Three Coulomb attractions of strengths 1, 1 and 3 between masses 1, 2 and 3

In the 3D continuum (ħ = 1), three particles with masses 1, 2 and 3 have
H = p₁²/2 + p₂²/4 + p₃²/6 − 1/r₁₂ − 1/r₁₃ − 3/r₂₃.
E is the bottom of the spectrum at zero total momentum.

Final and intermediate bounds are rounded outwards (lower ones down, upper ones up), with their coefficients rounded in the safe direction and the minima after the result to the nearest. Gaps come from the printed bounds.

1. Pairs. If the momentum k is conjugate to a separation r, then ak² − g/r is a hydrogen atom, so at least −g²/(4a). A sum of such terms is at least the sum of their minima. If each particle splits its kinetic energy equally among its pairs, they get a = 3/8, 1/3, 5/24, and E ≥ −(1/(3/8) + 1/(1/3) + 9/(5/24))/4 = −733/60 ≥ −12.217.

2. Pairs at zero total momentum. Each of these momenta is conjugate to its pair's separation, and is squared using p₁ + p₂ + p₃ = 0:
k₁₂ = 0.9p₁ − p₂/10, k₁₂² = 0.9p₁² + p₂²/10 − 0.09p₃²
k₁₃ = 0.9p₁ − p₃/10, k₁₃² = 0.9p₁² − 0.09p₂² + p₃²/10
k₂₃ = 0.6p₂ − 0.4p₃, k₂₃² = −0.24p₁² + 0.6p₂² + 0.4p₃²
The kinetic energy is at least 0.335k₁₂² + 0.328k₁₃² + 0.41k₂₃², term by term:
p₁²: 0.9·0.335 + 0.9·0.328 − 0.24·0.41 ≤ 1/2
p₂²: 0.1·0.335 − 0.09·0.328 + 0.6·0.41 ≤ 1/4
p₃²: −0.09·0.335 + 0.1·0.328 + 0.4·0.41 ≤ 1/6
So E ≥ −(1/0.335 + 1/0.328 + 9/0.41)/4 = −1875/268 ≥ −6.997.

3. Local energy. The positive ψ = exp(−2r₁₂/3 − 3r₁₃/4 − 3.6r₂₃) cancels every 1/r, and by Barta's inequality E is at least the least value of
Hψ/ψ = −1/3 − 3/8 − 5.4 − (1/2)·cos θ₁ − 1.2·cos θ₂ − 0.9·cos θ₃,
where θᵢ is the triangle's angle at i. With unit vectors eᵢ along the opposite sides, taken round the triangle, Σ wᵢ cos θᵢ = w₁w₂w₃(Σ 1/wᵢ² − |Σ eᵢ/wᵢ|²)/2. Here that vector's length is at least 2 − 5/6 − 10/9 ≥ 0, so the cosine terms are largest on a line with particle 1 in the middle, where they give 1.2 + 0.9 − 1/2 = 1.6. So E ≥ −7.709.

4. A trial state. Any state's mean energy bounds E from above. Put r₁₂ = x + y, r₁₃ = x + z, r₂₃ = y + z, with volume r₁₂r₁₃r₂₃ dx dy dz. For the weight exp(−αx − βy − γz), let Π = αβγ. In units of 1/Π³, the overlap (the integral of 1) is 2(α + β + γ)(αβ + αγ + βγ) − 4Π, and the integral of 1/r₁₂ is 2α²β² + (α + β + γ)Π. By parts, ψ = e^(−F) has ⟨p²⟩ = ⟨∇²F⟩/2. Take ψ = exp(−r₁₂ − 3r₁₃/2 − 11r₂₃/2).
ψ² has (α, β, γ) = (5, 13, 14), Π = 910 and overlap 2·32·317 − 4·910 = 16648. 1/r₁₂ gives 2·65² + 29120 = 37570, 1/r₁₃ gives 2·70² + 29120 = 38920 and 1/r₂₃ gives 2·182² + 29120 = 95368.
Then p₁² gives 37570 + (3/2)·38920 = 95950, p₂² gives 37570 + (11/2)·95368 = 562094 and p₃² gives (3/2)·38920 + (11/2)·95368 = 582904. The kinetic energy is (1/2)·95950 + (1/4)·562094 + (1/6)·582904 = 1713895/6 and the net attraction is 37570 + 38920 + 3·95368 = 362594.
Multiplying the exponents by λ gives ⟨H⟩ ≤ 17.159λ² − 21.780λ. At λ ≈ 0.6347, E ≤ −21.780²/(4·17.159) ≤ −6.911.

Result: −6.997 ≤ E ≤ −6.911. Relative to the trial state's total binding, 6.911, the gaps are 76.8% (equal shares), 1.2% (tuned shares) and 11.5% (local energy). A large basis gives −6.917 (uncertified), 0.08 above the lower bound and 0.006 below the upper.

Since ⟨k²⟩ ≥ ⟨1/r⟩², step 2 also shows that the true ground state has Σ a(⟨1/r⟩ − g/(2a))² ≤ 6.997 − 6.911 = 0.086. Hence
⟨1/r₁₂⟩ lies within √(0.086/0.335) of 1/(2·0.335), so between 0.98 and 2.00; the trial state has 1.43.
⟨1/r₁₃⟩ lies within √(0.086/0.328) of 1/(2·0.328), so between 1.01 and 2.04; the trial state has 1.48.
⟨1/r₂₃⟩ lies within √(0.086/0.41) of 3/(2·0.41), so between 3.20 and 4.12; the trial state has 3.64.

Second case. Three particles with masses 1, 2 and 3 have
H = p₁²/2 + p₂²/4 + p₃²/6 − 1/r₁₂ − 1/r₁₃ − 4/r₂₃.

1. Pairs. If each particle splits its kinetic energy equally among its pairs, they get a = 3/8, 1/3, 5/24, and E ≥ −(1/(3/8) + 1/(1/3) + 16/(5/24))/4 = −1237/60 ≥ −20.617.

2. Pairs at zero total momentum.
k₁₂ = 0.94p₁ − 0.06p₂, k₁₂² = 0.94p₁² + 0.06p₂² − 0.0564p₃²
k₁₃ = 0.96p₁ − p₃/25, k₁₃² = 0.96p₁² − 0.0384p₂² + p₃²/25
k₂₃ = 0.59p₂ − 0.41p₃, k₂₃² = −0.2419p₁² + 0.59p₂² + 0.41p₃²
The kinetic energy is at least 0.298k₁₂² + 0.333k₁₃² + 0.415k₂₃², term by term:
p₁²: 0.94·0.298 + 0.96·0.333 − 0.2419·0.415 ≤ 1/2
p₂²: 0.06·0.298 − 0.0384·0.333 + 0.59·0.415 ≤ 1/4
p₃²: −0.0564·0.298 + 0.04·0.333 + 0.41·0.415 ≤ 1/6
So E ≥ −(1/0.298 + 1/0.333 + 16/0.415)/4 ≥ −11.229.

3. Local energy. The positive ψ = exp(−2r₁₂/3 − 3r₁₃/4 − 4.8r₂₃) cancels every 1/r, and by Barta's inequality E is at least the least value of
Hψ/ψ = −1/3 − 3/8 − 9.6 − (1/2)·cos θ₁ − 1.6·cos θ₂ − 1.2·cos θ₃,
where θᵢ is the triangle's angle at i. With unit vectors eᵢ along the opposite sides, taken round the triangle, Σ wᵢ cos θᵢ = w₁w₂w₃(Σ 1/wᵢ² − |Σ eᵢ/wᵢ|²)/2. Here that vector's length is at least 2 − 5/8 − 5/6 ≥ 0, so the cosine terms are largest on a line with particle 1 in the middle, where they give 1.6 + 1.2 − 1/2 = 2.3. So E ≥ −12.609.

4. A trial state. Take ψ = exp(−r₁₂/2 − r₁₃/2 − 3r₂₃).
ψ² has (α, β, γ) = (2, 7, 7), Π = 98 and overlap 2·16·77 − 4·98 = 2072. 1/r₁₂ gives 2·14² + 1568 = 1960, 1/r₁₃ gives 2·14² + 1568 = 1960 and 1/r₂₃ gives 2·49² + 1568 = 6370.
Then p₁² gives (1/2)·1960 + (1/2)·1960 = 1960, p₂² gives (1/2)·1960 + 3·6370 = 20090 and p₃² gives (1/2)·1960 + 3·6370 = 20090. The kinetic energy is (1/2)·1960 + (1/4)·20090 + (1/6)·20090 = 56105/6 and the net attraction is 1960 + 1960 + 4·6370 = 29400.
Multiplying the exponents by λ gives ⟨H⟩ ≤ 4.51296λ² − 14.1891λ. At λ ≈ 1.572, E ≤ −14.1891²/(4·4.51296) ≤ −11.152.

Result: −11.229 ≤ E ≤ −11.152. Relative to the trial state's total binding, 11.152, the gaps are 84.9% (equal shares), 0.69% (tuned shares) and 13.1% (local energy). A large basis gives −11.164 (uncertified).

Since ⟨k²⟩ ≥ ⟨1/r⟩², step 2 also shows that the true ground state has Σ a(⟨1/r⟩ − g/(2a))² ≤ 11.229 − 11.152 = 0.077. Hence
⟨1/r₁₂⟩ lies within √(0.077/0.298) of 1/(2·0.298), so between 1.16 and 2.19; the trial state has 1.49.
⟨1/r₁₃⟩ lies within √(0.077/0.333) of 1/(2·0.333), so between 1.02 and 1.99; the trial state has 1.49.
⟨1/r₂₃⟩ lies within √(0.077/0.415) of 4/(2·0.415), so between 4.38 and 5.26; the trial state has 4.83.

Third case. Three particles with masses 1, 2 and 3 have
H = p₁²/2 + p₂²/4 + p₃²/6 − 1/r₁₂ − 1/r₁₃ − 6/r₂₃.

1. Pairs. If each particle splits its kinetic energy equally among its pairs, they get a = 3/8, 1/3, 5/24, and E ≥ −(1/(3/8) + 1/(1/3) + 36/(5/24))/4 = −2677/60 ≥ −44.62.

2. Pairs at zero total momentum.
k₁₂ = p₁, k₁₂² = p₁²
k₁₃ = 0.98p₁ − p₃/50, k₁₃² = 0.98p₁² − 0.0196p₂² + p₃²/50
k₂₃ = 0.614p₂ − 0.386p₃, k₂₃² = −0.237004p₁² + 0.614p₂² + 0.386p₃²
The kinetic energy is at least 0.309k₁₂² + 0.295k₁₃² + 0.416k₂₃², term by term:
p₁²: 0.309 + 0.98·0.295 − 0.237004·0.416 ≤ 1/2
p₂²: −0.0196·0.295 + 0.614·0.416 ≤ 1/4
p₃²: 0.02·0.295 + 0.386·0.416 ≤ 1/6
So E ≥ −(1/0.309 + 1/0.295 + 36/0.416)/4 ≥ −23.30.

3. Local energy. The positive ψ = exp(−2r₁₂/3 − 3r₁₃/4 − 7.2r₂₃) cancels every 1/r, and by Barta's inequality E is at least the least value of
Hψ/ψ = −1/3 − 3/8 − 21.6 − (1/2)·cos θ₁ − 2.4·cos θ₂ − 1.8·cos θ₃,
where θᵢ is the triangle's angle at i. With unit vectors eᵢ along the opposite sides, taken round the triangle, Σ wᵢ cos θᵢ = w₁w₂w₃(Σ 1/wᵢ² − |Σ eᵢ/wᵢ|²)/2. Here that vector's length is at least 2 − 5/12 − 5/9 ≥ 0, so the cosine terms are largest on a line with particle 1 in the middle, where they give 2.4 + 1.8 − 1/2 = 3.7. So E ≥ −26.01.

4. A trial state. Take ψ = exp(−r₁₂/2 − r₁₃/2 − 9r₂₃/2).
ψ² has (α, β, γ) = (2, 10, 10), Π = 200 and overlap 2·22·140 − 4·200 = 5360. 1/r₁₂ gives 2·20² + 4400 = 5200, 1/r₁₃ gives 2·20² + 4400 = 5200 and 1/r₂₃ gives 2·100² + 4400 = 24400.
Then p₁² gives (1/2)·5200 + (1/2)·5200 = 5200, p₂² gives (1/2)·5200 + (9/2)·24400 = 112400 and p₃² gives (1/2)·5200 + (9/2)·24400 = 112400. The kinetic energy is (1/2)·5200 + (1/4)·112400 + (1/6)·112400 = 148300/3 and the net attraction is 5200 + 5200 + 6·24400 = 156800.
Multiplying the exponents by λ gives ⟨H⟩ ≤ 9.2227λ² − 29.253λ. At λ ≈ 1.586, E ≤ −29.253²/(4·9.2227) ≤ −23.19.

Result: −23.30 ≤ E ≤ −23.19. Relative to the trial state's total binding, 23.19, the gaps are 92.4% (equal shares), 0.47% (tuned shares) and 12.2% (local energy). A large basis gives −23.21 (uncertified).

In the trial state at λ = 1.586, ⟨p₁²⟩ ≈ 2.4403, ⟨p₂²⟩ ≈ 52.748 and ⟨p₃²⟩ ≈ 52.748. The pair terms of step 2 then average:
12: 0.309·2.4403 − 1.5387 ≈ −0.78, against the minimum −0.81
13: 0.295·2.4126 − 1.5387 ≈ −0.83, against the minimum −0.85
23: 0.416·52.170 − 6·7.2199 ≈ −21.62, against the minimum −21.63